A moment bootstrap for the extended Hubbard model on the kagome lattice at n = 1

Spin-½ electrons move on an infinite two-dimensional lattice with sites A, B and C in each cell. Each cell's bonds, with the far end's cell offset in brackets, are A–B, A–C, B–C, B–A(1,0), C–A(0,1), B–C(1,−1). Each site has four bonds.

  H = Σ_bonds [−t T_ij + V q_i q_j] + Σ_sites (U/2) q_i²,

with T_ij = Σ_σ (c†_iσ c_jσ + h.c.) and q_i = n_i − 1. Here t = 1, V = 2 and U = 6. There is n = 1 electron per site, and e is the ground-state energy per site. Which families of operators raise the lower bound on e most?

Bounds on e are rounded outwards (lower ones down, upper ones up). Gaps and percentages come from the rounded bounds.

For any operators O_a, the matrix ⟨O_a† O_b⟩ is positive semidefinite. The expectation values (moments) of a ground state averaged over the symmetries of H obey this. So the least energy of all symmetric moments that do, and that have the given density, is a lower bound, which a sum of squares certifies. Sites are named by position, so B10 is site B of cell (1,0). The equation of motion
  [c↑(A11), H] = −[c↑(B01) + c↑(C10) + c↑(B11) + c↑(C11)] + 6(n↓(A11) − ½) c↑(A11) + 2 [q(B01) + q(C10) + q(B11) + q(C11)] c↑(A11)
suggests which O to try.

Positive density matrices on single bonds, kept throughout, give e ≥ −4.5312. At that optimum the amplitudes g = ⟨c†_i↑ c_j↑⟩ around a site have Σg² = 4 × 0.49614² ≈ 0.985, above Pauli's limit ⟨n↑⟩(1 − ⟨n↑⟩) = 0.500 × 0.500 ≈ 0.250. Operators are taken from windows: those of radius 0 to 2, counted in bonds, around the sites A00 B00 C00 hold 3, 9 and 21 sites. Taking as O every c_i and c†_i in the largest window gives −2.7288. That optimum has Σg² = 4 × 0.2226² ≈ 0.198. The site is empty, spin up, spin down or doubly occupied with probabilities 0.47385, 0.02615, 0.02615 and 0.47385, for which Cauchy–Schwarz allows 0.02615(√0.47385 + √0.47385)² ≈ 0.050, so no state has these moments. Adding b_iσ = (2n_i,−σ − 1)c_iσ gives −2.3639. With windows of radius 0, 1 and 2 this bound is −2.5616, −2.4244 and −2.3639.

Upper bounds come from trial states. Uncorrelated sites, filled at random so as to minimize just the on-site terms, have energy 0. A Hartree–Fock state in a doubled cell (local spins up to 0.35, hardly any net spin) gives e ≤ −0.6692. Separate strips holding 8/9 of the bonds, in matrix-product states of bond dimension 120, give e ≤ −0.7314. A gap is the distance from a lower bound to −0.7314, relative to the energy 0.7314 gained over the uncorrelated sites.

Each round now tries every remaining family and keeps the best. One-site operators fill the window of radius 2, and the others that of radius 1, which has 12 bonds. Here a pair i, j is a bond; a triple i, j, k is any three connected sites; l is two bonds from i; S is the spin. Adjoints and all spin components are included. The 3-site ρ is the density matrix of the sites A00 B00 C00, A01 B01 C10 and A00 B00 A10. A ground state also has ⟨[H, O]⟩ = 0, which is tried for number-conserving O of low degree whose equation needs no new moments. Trials above a size limit were skipped. Each entry is the rise of the rounded lower bound, in percent of the distance 1.6325 from −2.3639 to the upper bound, and 0 stands for anything under 0.05.
family | new moments at first | round 1 | round 2 | round 3 | round 4
{n_i, n_i², S_i, c†_i c_j} | 149 | 73.5 | 1.1 | 0.6 | 0
{c_i c_i, c_i c_j} | 53 | 27.1 | 0.1 | 0.5 | 0.1
q_i c_j | 105 | 75.5 | kept | kept | kept
S_i c_j | 132 | 9.3 | 3.6 | 2.6 | kept
c†_i c_j c_j | 106 | 2.5 | 2.3 | 1.1 | not tried
{c†_i b_j, b†_i b_j} | 265 | 11.1 | 0 | 0 | not tried
S_i b_j | 132 | 9.5 | 1.5 | 1.2 | not tried
c†_i c_j c_k | 793 | 1.1 | 4.5 | kept | kept
c†_i c_l | 52 | 0 | 0 | 0 | 0
q_i c_l | 146 | 6.1 | 1.2 | 0.5 | not tried
S_i S_l | 35 | 0 | 0 | 0 | 0
3-site ρ | 114 | 60.9 | 0.2 | 0.5 | 0.1
⟨[H, O]⟩ = 0 | 0 | no equations | 0 | 0.4 | 0.2
Once q_i c_j is in, the gain from c†_i c_j c_k grows from 1.1% to 4.5%. Most of what {n_i, n_i², S_i, c†_i c_j} offered in round 1 is also supplied by q_i c_j. Most of what 3-site ρ offered in round 1 is also supplied by q_i c_j.

In the ladder each row adds to those above it. The last columns are some uncertified means at one optimum. Sums and limits use their unrounded values.
added | moments | largest matrix | seconds for this solve alone | lower bound | gap | q_i² | T_ij | q_i q_j | S_i·S_j | Σg² | its Cauchy–Schwarz limit
bonds only | 10 | 4 | <0.1 | −4.5312 | 520% | 0.562 | 1.985 | −0.562 | −0.328 | 0.985 | 0.246
c_i | 23 | 21 | <0.1 | −2.7288 | 273% | 0.948 | 0.891 | −0.948 | −0.039 | 0.198 | 0.050
b_i | 53 | 42 | <0.1 | −2.3639 | 223% | 0.656 | 0.854 | −0.656 | −0.149 | 0.182 | 0.226
q_i c_j | 158 | 66 | 0.2 | −1.1318 | 55% | 0.287 | 0.785 | −0.106 | −0.300 | 0.154 | 0.205
c†_i c_j c_k | 1102 | 162 | 7 | −1.0583 | 45% | 0.288 | 0.781 | −0.090 | −0.188 | 0.152 | 0.205
S_i c_j | 1433 | 186 | 11 | −1.0154 | 39% | 0.307 | 0.782 | −0.093 | −0.131 | 0.153 | 0.213
⟨[H, O]⟩ = 0 | 1433 | 186 | 19 | −1.0129 | 38% | 0.317 | 0.794 | −0.094 | −0.128 | 0.158 | 0.216
A spin with four neighbours has Σ_j S_i·S_j ≥ −1.5. In the row 'q_i c_j', a site holds a spin with probability 0.712, which allows −1.068, yet the sum is −1.201. The later rows respect this to 0.01.

From the bound −1.0129 after round 4, leaving out q_i c_j costs 1.1796; b_i costs 0.0970; c_i costs 0.0847; c†_i c_j c_k costs 0.0603; S_i c_j costs 0.0390; ⟨[H, O]⟩ = 0 costs 0.0025.

The gap 0.2815 of the best bound splits among the terms of H by the difference of their uncertified means:
term | coefficient per site | mean in the bound | in the best trial state | part of the gap
q_i² | 3 | 0.3169 | 0.2819 | −0.105
T_ij | −2 | 0.7939 | 0.6596 | 0.269
q_i q_j | 4 | −0.0940 | −0.0645 | 0.118

Result: −1.0129 ≤ e ≤ −0.7314, a gap of 38%. The best mean-field energy found, −0.6692, is too high by 0.0622 to 0.3437.